Closing an energy window from both sides: 7 electrons in 7 orbitals of H₃C···CH₃···CH=CH₂ with C1 3.70 Å from C5 and 1.56 Å from C9

The reacting complex H₃C···CH₃···CH=CH₂, with C1 3.70 Å from C5 and 1.56 Å from C9, in a straight line. Bond lengths in Å: C9–C10 1.32; C9–H11 1.08. We keep 7 electrons in 7 localized ROHF/6-31G orbitals of the doublet, and freeze the other 26. Filled in the mean field: 1 = σ(C9–H11), 2 = σ(C1–C9), 3 = π(C9–C10). Half filled: 4 = sp(C5). Empty: 5 = π*(C9–C10), 6 = σ*(C1–C9), 7 = σ*(C9–H11).

H = Σ h_pq E_pq + ½ Σ (pq|rs)(E_pq E_rs − δ_qr E_ps), where E_pq = a_p†a_q + b_p†b_q, and a and b annihilate up and down electrons. Our bounds are for this finite model, defined by these rounded integrals, with h_pq = h_qp, (pq|rs) = (qp|rs) = (rs|pq) and all others zero. Repulsion integrals under 8 were replaced by their mean field. All energies are in millihartree.
h11 = −2967, h22 = −2961, h33 = −2335, h44 = −1087, h55 = −2163, h66 = −2109, h77 = −2067, h12 = −141, h14 = −1, h16 = 50, h17 = −311, h24 = −7, h26 = 325, h27 = −29, h35 = −412, h67 = 17
(11|11) = 693, (11|22) = 398, (11|33) = 367, (11|44) = 100, (11|55) = 405, (11|66) = 405, (11|77) = 647, (22|22) = 669, (22|33) = 359, (22|44) = 130, (22|55) = 395, (22|66) = 619, (22|77) = 406, (33|33) = 450, (33|44) = 99, (33|55) = 464, (33|66) = 359, (33|77) = 367, (44|44) = 588, (44|55) = 100, (44|66) = 135, (44|77) = 100, (55|55) = 503, (55|66) = 398, (55|77) = 407, (66|66) = 620, (66|77) = 416, (77|77) = 653
(12|12) = 16, (13|13) = 18, (15|15) = 27, (16|16) = 20, (17|17) = 159, (23|23) = 16, (25|25) = 22, (26|26) = 154, (27|27) = 19, (35|35) = 139, (36|36) = 12, (37|37) = 12, (56|56) = 21, (57|57) = 20, (67|67) = 22
(11|12) = 17, (11|26) = −102, (11|27) = 29, (11|35) = 115, (11|67) = −8, (22|12) = 18, (22|16) = −31, (22|17) = 95, (22|24) = 10, (22|26) = −12, (22|35) = 107, (33|17) = 74, (33|26) = −77, (33|27) = −9, (33|67) = 19, (44|26) = 17, (44|35) = 8, (44|46) = 13, (55|12) = 8, (55|17) = 92, (55|26) = −94, (55|35) = 11, (55|67) = 15, (66|12) = 12, (66|16) = −24, (66|17) = 101, (66|24) = 9, (66|27) = −8, (66|35) = 106, (77|12) = 11, (77|26) = −109, (77|27) = 22, (77|35) = 112
(12|16) = −15, (12|17) = 12, (12|26) = −12, (12|27) = 14, (12|35) = 13, (12|67) = −14, (13|15) = 22, (13|25) = 10, (13|37) = 12, (13|56) = −8, (13|57) = 16, (15|23) = 10, (15|25) = 14, (15|36) = −8, (15|37) = 15, (15|56) = −12, (15|57) = 21, (16|17) = −8, (16|27) = −12, (16|35) = −9, (16|67) = 17, (17|26) = −43, (17|27) = −8, (17|35) = 39, (17|67) = 11, (23|25) = 18, (23|36) = −13, (23|56) = −17, (25|36) = −15, (25|56) = −20, (25|57) = 10, (26|35) = −40, (26|67) = −9, (27|35) = 8, (27|67) = −18, (36|56) = 15, (37|57) = 15, (56|57) = −9

We want a narrow window on the energy E of the lowest doublet. Is the lower bound or the trial state more at fault? The variational 2-RDM (two-electron reduced density matrix) lower bound, or bootstrap, is a semidefinite program. Its unknowns are the one- and two-body moments (expectation values), and it minimizes ⟨H⟩ under conditions that the true state meets. The moments that it finds, the minimizer, need not be those of any state. They can be taken real, and averaged over spin rotations and the changes of orbitals' signs that leave H unchanged. For an open shell, averaging over rotations makes the program smaller but the bound weaker. We start with the sum rules ⟨N⟩ = 7, ⟨E_pq N⟩ = 7⟨E_pq⟩ and ⟨S²⟩ = ¾, and with ⟨O†O⟩ ≥ 0 for every O that removes two electrons (the P condition), adds two (Q) or moves one (G). At each step we try further conditions, going on to larger ones, up to a limit, if none gains much. We shortlist them by their results, and from that list keep the cheapest that gains at least half as much as the best. We then try some larger trial states, and take the smallest that would gain more than that condition did. As if full CI were out of reach, we allow at most 666 coefficients.

For orbital 1, say, α1 = a1†a1, β1 = b1†b1, α1′ = 1 − α1, n1 = E11, m1 = 2 − n1, q1 = n1 − 1, S1 is its spin, and z1, s1 and d1 project on zero, single and double occupation. A configuration lists the number of electrons in each orbital. The upper bound comes from a cheap configuration-interaction (CI) trial state, here CI in the configurations 2221000, 2201200, 0221002, 2021020, 2111110, 1211101 and 1121011, at −10807.859. Its main configurations, with their weights rounded down, are 2221000 94.7%, 2201200 3.3%, 2021020 0.70%, 0221002 0.67%, 2111110 0.20%, 1211101 0.17%. We start from the minimizer's likeliest configuration, and add others, now and later, in order of their gains in perturbation theory. Numbers are computed in floating point unless they are called proved. Proved bounds are rounded outwards. Unproved energies and gains can be off by 1 in their last digit, as we round them so that they add up. Working uses the printed numbers, an expectation value given without working uses the unrounded moments, and a 0 may be a small number rounded.

Step 1. P, Q and G give −10818.059, which leaves a gap of 10.200. We show a few of the moments, rounded, in units of 10⁻⁴. We mostly pick ones that differ a lot from the trial state's, or that a test below depends on.
moment | meaning | trial state | minimizer
d7 | σ*(C9–H11) doubly occupied | 67 | 103
m3n5 | holes in π(C9–C10) times electrons in π*(C9–C10) | 1396 | 1673
m3q4 | holes in π(C9–C10) times excess electrons in sp(C5) | 0 | 35
S1·S4 | spin correlation of σ(C9–H11) and sp(C5) | 0 | −67
S3·S7 | spin correlation of π(C9–C10) and σ*(C9–H11) | 2 | 12
S4·S6 | spin correlation of sp(C5) and σ*(C1–C9) | 0 | −81
E71² | a pair from σ(C9–H11) to σ*(C9–H11) | −1597 | −1921
Against the trial state, the minimizer changes the terms of H that move no electrons by +14.13. Among the others, it saves most on moving a pair from σ(C9–H11) to σ*(C9–H11) (−5.15), then a pair from σ(C1–C9) to σ*(C1–C9) (−4.86), then a pair from π(C9–C10) to π*(C9–C10) (−4.24).

Erdahl's T1 condition is ⟨O†O + OO†⟩ ≥ 0 for any sum O of products of three annihilators. The three-body terms cancel. T2 is like T1, but for products of a creator followed by two annihilators. The negative eigenvalues of the whole T1 matrix, over spin orbitals, add up to −1877 in those units, with most weight on products of the orbitals 246 (8%), 345 (8%), 147 (8%) and 256 (8%). Those of T2 add up to −7770, led by 5†35 (3%), 3†26 (3%), 3†17 (3%) and 6†46 (3%).

To find the numbered tests, we scan thousands of simple inequalities at the minimizer, and pick a few that it breaks, favouring short ones with a large estimated gain.

(1) The spin of π(C9–C10) can couple to σ*(C9–H11) only while that holds one electron, and S3·S7 is −¾ in a singlet and ¼ in a triplet. So S3·S7 ≤ ¼ s7.
⟨¼ s7 − S3·S7⟩ = ¼(10) − 12 = −9.5, which is impossible. The trial state gives 4.7.

(2) X = α4 + β4 + α5 − α3′ − β3′ takes integer values, so X(X − 1) ≥ 0.
⟨½X(X − 1)⟩ = ⟨α3′ + β3′ + α3′β3′ − α3′α4 − β3′α4 − α3′β4 − β3′β4 − α3′α5 − β3′α5 + α4β4 + α4α5 + β4α5⟩ = 426 + 426 + 405 − 203 − 241 − 241 − 203 − 421 − 416 + 2 + 240 + 204 = −22, which is impossible. The trial state gives 0.

Braces limit O to some orbitals. We can ask that a few orbitals have a positive reduced density matrix, with only the electron numbers and spins that the other orbitals can complete. Its higher moments are new unknowns, shared with any other condition on those orbitals.
A condition's cost is its number of Lagrange multipliers: one for an equation or inequality, and r(r + 1)/2 for each spin block with r rows, which makes 3724 for P, Q and G. Its least eigenvalue is that of its matrix at the current minimizer, in the moments' units, with a row for each distinct product of operators. Its gain is the rise in the bound when we add it and solve again. A density matrix has a row for each allowed state. Higher moments are chosen to make the least eigenvalue as large as possible, even where kept conditions share them.
To search for good orbitals for a type of condition, we estimate the gains of many choices, solve with up to three of the most promising, and list the best. Other candidates may just take the orbitals of a numbered test. In all we solve with 9 conditions, and list 5.
condition | cost | least eigenvalue | gain
density matrix of {3,7} | 15 | −4.6 | 0.059
T1 on {1,2,7} | 37 | −10 | 0.192
(1) for every choice of orbitals | 42 | – | 0.101
density matrix of {3,4,5} | 105 | −7.0 | 0.133
density matrix of {1,2,7} | 105 | −1.8 | 0.723
We keep the density matrix of {1,2,7}, and the gap falls to 9.477.

We can also lower the upper bound. The trial state has 19 coefficients, one for each spin-adapted configuration, and we try some with more.
trial state | coefficients | fall in energy
the same CI with 2001220 and 0201202 added | 21 | 1.537
CI with a fixed number of electrons in each group of orbitals (2 in {1,7}, 2 in {2,6}, 2 in {3,5}, 1 in {4}) | 76 | 2.200
CISDT (up to three electrons moved from 2221000) | 465 | 1.838
CI with at most three singly occupied orbitals | 560 | −3.503
We move to the same CI with 2001220 and 0201202 added, at −10809.396, and the gap falls to 7.940.

Step 2.
moment | meaning | trial state | minimizer
z1 | σ(C9–H11) empty | 72 | 101
m3q4 | holes in π(C9–C10) times excess electrons in sp(C5) | 0 | 44
S4·S5 | spin correlation of sp(C5) and π*(C9–C10) | 0 | 65
S4·S6 | spin correlation of sp(C5) and σ*(C1–C9) | 0 | −102
E62² | a pair from σ(C1–C9) to σ*(C1–C9) | −1727 | −1944

The negative eigenvalues of T1 add up to −1656, led by 246 (13%), 157 (8%), 345 (8%) and 256 (7%). Those of T2 add up to −7065, led by 6†46 (4%), 5†35 (3%), 4†26 (3%) and 3†26 (3%).

(3) An orbital that is empty or doubly occupied acts as a spin ½ (Anderson's pseudospin), which adding a pair flips. W = ¼[(n3 − 1)(n4 − 1) − (E34² + E43²)] is a product of the pseudospins of π(C9–C10) and sp(C5). It is ¼ or −¾ if neither is singly occupied, and otherwise 0. So W ≥ −¾(1 − s4).
⟨¾(1 − s4) + W⟩ = ⟨¾ + ¼ q4 − ¾ s4 − ¼ m3q4 − ½ E43²⟩ = 7500 + ¼(3) − ¾(9997) − ¼(44) − ½(0) = −8, which is impossible. The trial state gives 0.

(4) The spin of σ(C9–H11) can't pair fully with σ(C1–C9), π(C9–C10) and σ*(C9–H11) at once. They have spin j ≤ 3/2, and its product with a spin ½ is at least −(j + 1)/2. So S1·(S2 + S3 + S7) ≥ −(5/4) s1.
⟨(5/4) s1 + S1·S2 + S1·S3 + S1·S7⟩ = (5/4)(16) + (−6) + (−14) + (−7) = −7, which is impossible. The trial state gives 9.3. Mixing in 7/16.3 ≈ 43% of the trial state would repair it, so alone it can close at most that much of the gap.

T2′ extends T2 by letting each of its two squares add its own single annihilators, on any of the same orbitals, to O.
We solve with 13 conditions, and list 7.
condition | cost | least eigenvalue | gain
(4) alone | 1 | – | 0.046
(3) alone | 1 | – | 0.041
T1 on {1,2,7} | 37 | 0 | 0.000
(3) for every choice of orbitals | 42 | – | 0.041
T2′ on {4,5} | 81 | −73 | 0.055
density matrix of {1,2,3} | 105 | −1.4 | 0.251
T1 on {1,3,5,7} | 220 | −29 | 1.043
We keep T1 on {1,3,5,7}, and the gap falls to 6.897.

trial state | coefficients | fall in energy
the same CI with 0221200 and 1121200 added | 24 | 0.522
CI with a fixed number of electrons in each group of orbitals (2 in {1,7}, 2 in {2,6}, 2 in {3,5}, 1 in {4}) | 76 | 0.663
CISD (up to two electrons moved from 2221000) | 169 | 0.187
multireference CISD (up to two electrons moved from 2221000 or 2201200) | 274 | 1.986
We move to multireference CISD (up to two electrons moved from 2221000 or 2201200), at −10811.382, and the gap falls to 4.911.

Step 3.
moment | meaning | trial state | minimizer
d6 | σ*(C1–C9) doubly occupied | 77 | 100
z2 | σ(C1–C9) empty | 78 | 104
S4·S5 | spin correlation of sp(C5) and π*(C9–C10) | 0 | 99
S4·S6 | spin correlation of sp(C5) and σ*(C1–C9) | 0 | −127
E62² | a pair from σ(C1–C9) to σ*(C1–C9) | −1727 | −1925
Against the trial state, the minimizer changes the terms of H that move no electrons by +6.77. Among the others, it saves most on moving a pair from σ(C1–C9) to σ*(C1–C9) (−3.04), then a pair from σ(C9–H11) to σ*(C9–H11) (−1.96), then a pair from π(C9–C10) to π*(C9–C10) (−0.99).

The negative eigenvalues of T1 add up to −1502, led by 246 (16%), 345 (12%), 256 (9%) and 235 (5%). Those of T2 add up to −6072, led by 6†46 (5%), 4†26 (4%), 5†45 (4%) and 3†26 (3%).

(5) While σ*(C1–C9) holds one electron, the other orbitals have spin 0 or 1, to make ½ in all. Then S6·S = ½(S² + S6² − (S − S6)²) is ¾ or −¼. So S6·S ≥ −¼ s6.
⟨S6·S⟩ = ⟨¾ s6 + S1·S6 + S2·S6 + S3·S6 + S4·S6 + S5·S6 + S6·S7⟩ = ¾(19) + 7 + (−11) + 0 + (−127) + (−15) + (−2) ≈ −134
⟨¼ s6 + S6·S⟩ = ¼(19) + (−134) ≈ −129, which is impossible. The trial state gives 8.3.

(6) W = S2·S6 − S2·S5 vanishes unless σ(C1–C9) has an unpaired electron. If only orbital 6 has one too, W ≥ −¾, and if only 5 has, W ≥ −¼. If both have, W is 0 in the quartet and ±½√3 in the doublets. So, rounding down, W ≥ −⅞ s2.
⟨⅞ s2 + S2·S6 − S2·S5⟩ = ⅞(16) + (−11) − 12 = −9, which is impossible. The trial state gives 18.4. So alone it can close at most 9/27.4 ≈ 33% of the gap.

Three sets in braces give the orbitals for each of O's three factors.
We solve with 15 conditions, and list 9.
condition | cost | least eigenvalue | gain
(6) alone | 1 | – | 0.032
(5) alone | 1 | – | 0.015
(5) for every choice of orbitals | 7 | – | 0.018
density matrix of {1,2,3} | 105 | −1.0 | 0.212
density matrix of {2,5,6} | 105 | −1.0 | 0.324
T2′ on {1,2,3} | 606 | −15 | 0.166
T1 on {1,2,3,5,6} | 875 | −38 | 1.957
density matrix of {1,2,6,7} | 943 | −0.47 | 1.264
T2 on {2,6}†{3,5,6}{1,2,3,5} | 991 | −40 | 0.995
We keep T1 on {1,2,3,5,6}, and the gap falls to 2.954.

trial state | coefficients | fall in energy
the same CI with 0021022, 0111112 and 1011121 added | 285 | 0.380
the same CI with 0021022, 0111112, 1011121, 0001222, 1021012, 1111120, 0121021 and 0021220 added | 296 | 0.423
multireference CISD (up to two electrons moved from 2221000, 2201200 or 2021020) | 374 | 0.342
The condition gained more, so the trial state stays.

Step 4.
moment | meaning | trial state | minimizer
m3n5 | holes in π(C9–C10) times electrons in π*(C9–C10) | 1535 | 1578
m3q4 | holes in π(C9–C10) times excess electrons in sp(C5) | 0 | 10
S4·S5 | spin correlation of sp(C5) and π*(C9–C10) | 0 | 159
S4·S6 | spin correlation of sp(C5) and σ*(C1–C9) | 0 | −129
E62² | a pair from σ(C1–C9) to σ*(C1–C9) | −1727 | −1817

The negative eigenvalues of T1 add up to −1298, led by 345 (24%), 246 (22%), 147 (5%) and 157 (4%). Those of T2 add up to −4575, led by 5†45 (9%), 4†35 (6%), 6†46 (6%) and 4†26 (6%).

(7) X = 2 q4 + n5 − m3 takes integer values, so X² ≥ X.
⟨X⟩ = ⟨2 q4 + n5 − m3⟩ = 2(7) + 829 − 822 = 21
⟨X²⟩ = ⟨4 + m3 + n5 + 2 z3 − 4 s4 + 2 d5 − 4 m3q4 − 2 m3n5 + 4 q4n5⟩ = 40000 + 822 + 829 + 2(382) − 4(9993) + 2(386) − 4(10) − 2(1578) + 4(−2) = 11
⟨½X(X − 1)⟩ = ½(11) − ½(21) = −5, which is impossible. The trial state gives 5.2.

We solve with 15 conditions, and list 7.
condition | cost | least eigenvalue | gain
density matrix of {3,4,5} | 105 | −18 | 0.034
density matrix of {2,4,6} | 105 | −4.4 | 0.097
(7) for every choice of orbitals | 105 | – | 0.014
T1 on {1,2,5,6,7} | 875 | −16 | 0.782
density matrix of {1,2,6,7} | 943 | −0.39 | 1.006
T2 on {1,2,3,7}†{2,6}{1,2,3} | 1200 | −8.0 | 0.231
T2′ on {1,2,3,7}†{7}{1,2,3,6,7} | 1217 | −11 | 0.330
We keep T1 on {1,2,5,6,7}, and the gap falls to 2.172.

trial state | coefficients | fall in energy
the same CI with 0021022, 0111112 and 1011121 added | 285 | 0.380
the same CI with 0021022, 0111112, 1011121, 0001222, 1021012, 1111120, 0121021 and 0021220 added | 296 | 0.423
multireference CISD (up to two electrons moved from 2221000, 2201200 or 2021020) | 374 | 0.342
The condition gained more, so the trial state stays.

Step 5.
moment | meaning | trial state | minimizer
z2 | σ(C1–C9) empty | 78 | 87
S2·S4 | spin correlation of σ(C1–C9) and sp(C5) | 0 | −91
S3·S4 | spin correlation of π(C9–C10) and sp(C5) | 0 | 100
S4·S6 | spin correlation of sp(C5) and σ*(C1–C9) | 0 | −94
E62² | a pair from σ(C1–C9) to σ*(C1–C9) | −1727 | −1794
Against the trial state, the minimizer changes the terms of H that move no electrons by +3.99. Among the others, it saves most on moving a pair from σ(C1–C9) to σ*(C1–C9) (−1.04), then a pair from σ(C9–H11) to σ*(C9–H11) (−0.94), then two electrons from σ(C1–C9) and π(C9–C10) to π*(C9–C10) and σ*(C1–C9) (−0.72).

The negative eigenvalues of T1 add up to −900, led by 246 (26%), 345 (22%), 147 (7%) and 137 (4%). Those of T2 add up to −3216, led by 4†26 (8%), 3†34 (7%), 6†46 (6%) and 4†35 (6%).

(8) The spin of sp(C5) can couple to σ(C1–C9) only while that holds one electron. So S2·S4 ≥ −¾ s2.
⟨¾ s2 + S2·S4⟩ = ¾(37) + (−91) ≈ −63, which is impossible. The trial state gives 26.1.

We solve with 18 conditions, and list 9.
condition | cost | least eigenvalue | gain
density matrix of {2,4} | 15 | −11 | 0.022
T2′ on {2,4} | 81 | −43 | 0.022
T2′ on {2,4,6}†{2,4}{2,4,6} | 510 | −59 | 0.087
T1 on {1,3,5,6,7} | 875 | −8.2 | 0.243
density matrix of {1,2,6,7} | 943 | −0.13 | 0.310
density matrices of {1,2,3,6} and {1,2,3,7} | 1886 | −0.18 | 0.485
T1 on {1,2,3,5,6,7} | 2695 | −15 | 0.669
T2′ on {1,5,6,7}†{1,5}{1,3,6,7} | 2891 | −9.3 | 0.188
T2′ on {1,2,3,6} | 2928 | −6.9 | 0.176
We keep the density matrices of {1,2,3,6} and {1,2,3,7}, and the gap falls to 1.687.

trial state | coefficients | fall in energy
the same CI with 0021022, 0111112 and 1011121 added | 285 | 0.380
the same CI with 0021022, 0111112, 1011121, 0001222, 1021012, 1111120, 0121021 and 0021220 added | 296 | 0.423
multireference CISD (up to two electrons moved from 2221000, 2201200 or 2021020) | 374 | 0.342
The condition gained more, so the trial state stays.

Step 6.
moment | meaning | trial state | minimizer
S2·S4 | spin correlation of σ(C1–C9) and sp(C5) | 0 | −114
S3·S4 | spin correlation of π(C9–C10) and sp(C5) | 0 | 159
S4·S6 | spin correlation of sp(C5) and σ*(C1–C9) | 0 | −78
E62² | a pair from σ(C1–C9) to σ*(C1–C9) | −1727 | −1792
E71² | a pair from σ(C9–H11) to σ*(C9–H11) | −1694 | −1754

The negative eigenvalues of T1 add up to −1054, led by 345 (32%), 246 (24%), 147 (10%) and 357 (3%). Those of T2 add up to −3572, led by 3†34 (11%), 4†35 (9%), 4†26 (7%) and 2†24 (7%).

(9) This tests the spins and occupations of σ(C1–C9), sp(C5) and σ*(C1–C9) with the T2 operators u = b2†a2a4 and v = b6†a4a6, writing (u,v) for ⟨u†v + vu†⟩.
(u,u) = ⟨α2β2′α4 + α2′β2α4′⟩ = ⟨α2′ − α2′β2′ − α2′α4 + β2′α4⟩ = 104 − 85 − 92 + 15 = −58, which is already impossible
(v,v) = ⟨α4α6β6′ + α4′α6′β6⟩ = ⟨β6 + α4α6 − α4β6 − α6β6⟩ = 102 + 26 − 78 − 84 = −34, which is already impossible
(u,v) = ⟨a2†b6†b2a6⟩ = 7
For O = 2u − v, (O,O) = 4(−58) + (−34) − 4(7) = −294, which is impossible. The trial state gives 62.

Three-positivity is ⟨O†O⟩ ≥ 0 for every O with terms of degree one and three, with the three-body moments as new unknowns.
We solve with 11 conditions, and list 6.
condition | cost | least eigenvalue | gain
(9) with any coefficients | 3 | −60 | 0.019
density matrix of {2,4,6} | 105 | −3.8 | 0.079
T2′ on {2,6}†{2,4}{1,2,4,6} | 583 | −60 | 0.057
density matrix of {2,3,4,6} | 943 | −4.6 | 0.090
T1 on {1,2,3,5,6,7} | 2695 | −13 | 0.488
three-positivity on {2,3,4,6} | 5732 | −109 | 0.074
We keep T1 on {1,2,3,5,6,7}, and the gap falls to 1.199.

trial state | coefficients | fall in energy
the same CI with 0021022, 0111112 and 1011121 added | 285 | 0.380
the same CI with 0021022, 0111112, 1011121, 0001222, 1021012, 1111120, 0121021 and 0021220 added | 296 | 0.423
multireference CISD (up to two electrons moved from 2221000, 2201200 or 2021020) | 374 | 0.342
The condition gained more, so the trial state stays.

We stop here, at our limit of six steps.

These six additions cost 6656. Leaving out each addition in turn would lose 0.000, 0.000, 0.000, 0.000, 0.304 and 0.488. So T1 on {1,2,3,5,6}, for one, could now be dropped. For comparison, with the last trial state, P, Q and G would leave 1.346 with all of T1 at a cost of 6958, or 0.522 with all of T2′ at a cost of 74781.

For the member of the multiplet with Sz = S, which S₊ annihilates, instead of the average over rotations, P, Q and G alone would cost 10675 and leave an energy gap of 6.522.

For the conditions that we kept, the Lagrange multipliers write H as a constant plus terms with nonnegative expectation values (a sum-of-squares certificate, too long to print). Rounding them and the trial state, checking in exact arithmetic and rounding the result outwards proves −10812.582 ≤ E ≤ −10811.382.
Evaluating the certificate in the trial state shows where the remaining gap is, rounded so as to add up: 0.037 in P, 0.116 in Q, 0.675 in G, 0.001 in the density matrix of {1,2,7}, 0.108 in the density matrices of {1,2,3,6} and {1,2,3,7} and 0.262 in T1 on {1,2,3,5,6,7}. The other conditions have under 0.001 each. Full CI, which is affordable here, gives −10811.839, so 0.457 of the gap is the trial state's own error.